Consistent marginals for the compass chain in a field

Each cell n ∈ ℤ has two spins ½, with Pauli matrices (Xₙ, Yₙ, Zₙ) and (X′ₙ, Y′ₙ, Z′ₙ), and

H = Σₙ [−XₙX′ₙ + 1.5 Z′ₙZₙ₊₁ − 0.25 (Zₙ + Z′ₙ)].

Bound the ground-state energy per cell, e, by requiring a cluster's density matrix to look translation invariant.

Gaps and percentages come from the printed, rounded numbers, unless stated otherwise.

On the consecutive sites 1, 1′, 2, 2′, 3 (written 1…3), sharing each term equally among its copies gives

K = −(1/2) (X₁X′₁ + X₂X′₂) + (3/4) (Z′₁Z₂ + Z′₂Z₃) − (1/12) (Z₁ + Z₂ + Z₃) − (1/8) (Z′₁ + Z′₂),

whose translates add up to H. The sectors of K begin at −1.879 for even parity of the number of steps down from all spins up and −1.739 for odd. The lowest is a root of 432λ⁴ − 144λ³ − 1479λ² + 676λ + 155. So e ≥ −1.879 (bounds are verified and rounded outwards). Averaged over translations, the true state has the same reduced density matrix (marginal) on sites 1, 1′, 2 and on 2, 2′, 3, and minimizing ⟨K⟩ under that condition raises the bound to −1.722. To see what matters, each row below requires one more operator to have the same mean on all its copies in the cluster. Each was picked for its gain and simplicity, from up to 13 tried at that step.

operator | copies' means in the previous optimal density matrix | e ≥ | part of the full gain so far | lost if only this row is dropped (from unrounded values)
Zₙ | 0.86, −0.93, −1.00 | −1.778 | 64% | 79%
XₙX′ₙ | 0.66, 0.40 | −1.744 | 86% | 7%
Z′ₙZₙ₊₁ | −0.796, −0.855 | −1.735 | 92% | 10%
Z′ₙ | −0.82, −0.65 | −1.723 | 99% | 7%

The multipliers of these conditions add terms that cancel between translates. Rounded, they give the certificate

K′ = −0.35 X₁X′₁ − 0.65 X₂X′₂ + 1.1 Z′₁Z₂ + 0.4 Z′₂Z₃ − 0.25 Z₂ − 0.25 Z′₁.

The sectors of K′ begin at −1.728 for even parity and −1.728 for odd. So e ≥ −1.728. The last row's −1.723 uses the multipliers before rounding, and the full −1.722 uses all the conditions, in separate certificates.

Matrix-product states of bond dimension χ give e ≤ −1.676 (χ = 2 to 32). The best product state found has −1.500, so the correlation energy is about 0.176. The table's three lower bounds impose no condition, equal means for the terms of H, and equal marginals. The gap from the third to −1.676 is given relative to the correlation energy.

best cluster tried of each length | states | no condition | terms of H | marginals | gap | time
1, 1′, 2 | 8 | −2 | −1.843 | −1.843 | 95% | 0.4 s
1…2′ | 16 | −1.936 | −1.810 | −1.810 | 76% | 0.02 s
1…3 | 32 | −1.879 | −1.723 | −1.722 | 26% | 0.03 s
1′…4 | 64 | −1.773 | −1.721 | −1.721 | 26% | 0.04 s
1…4 | 128 | −1.823 | −1.696 | −1.696 | 11% | 0.1 s
1…4′ | 256 | −1.813 | −1.696 | −1.696 | 11% | 0.6 s

Hence −1.696 ≤ e ≤ −1.676. The lower bound comes from the marginals on sites 1…4′, by a separate certificate that is not printed. On sites 1…4′, operators outside H add nothing to the digits of −1.696.

uncertified mean | optimum on 5 spins | on 8 | trial state
XₙX′ₙ | 0.470 | 0.427 | 0.365
Z′ₙZₙ₊₁ | −0.826 | −0.838 | −0.868
Zₙ | 0.025 | 0.023 | 0.019
Z′ₙ | 0.025 | 0.023 | 0.019

The optimum has entropy 1.00 bits on sites 1…3 but 1.16 on 1, 1′, 2, a drop that no translation-invariant state can have. On 1…4′ the drop is 0.86 bits.

With coefficient g on O = Zₙ + Z′ₙ, equal marginals within sites 1…4 and freshly optimized trial states with χ ≤ 16 give:

g | e ≥ | e ≤ | product state | gap | ⟨O⟩ at the optimum | in the trial state
−0.125 | −1.692 | −1.673 | −1.500 | 11% | 0.022 | 0.018
−0.25 | −1.696 | −1.676 | −1.500 | 11% | 0.046 | 0.038
−0.375 | −1.704 | −1.682 | −1.500 | 12% | 0.074 | 0.061
−0.5 | −1.715 | −1.692 | −1.500 | 12% | 0.108 | 0.089
−0.75 | −1.753 | −1.724 | −1.531 | 15% | 0.211 | 0.180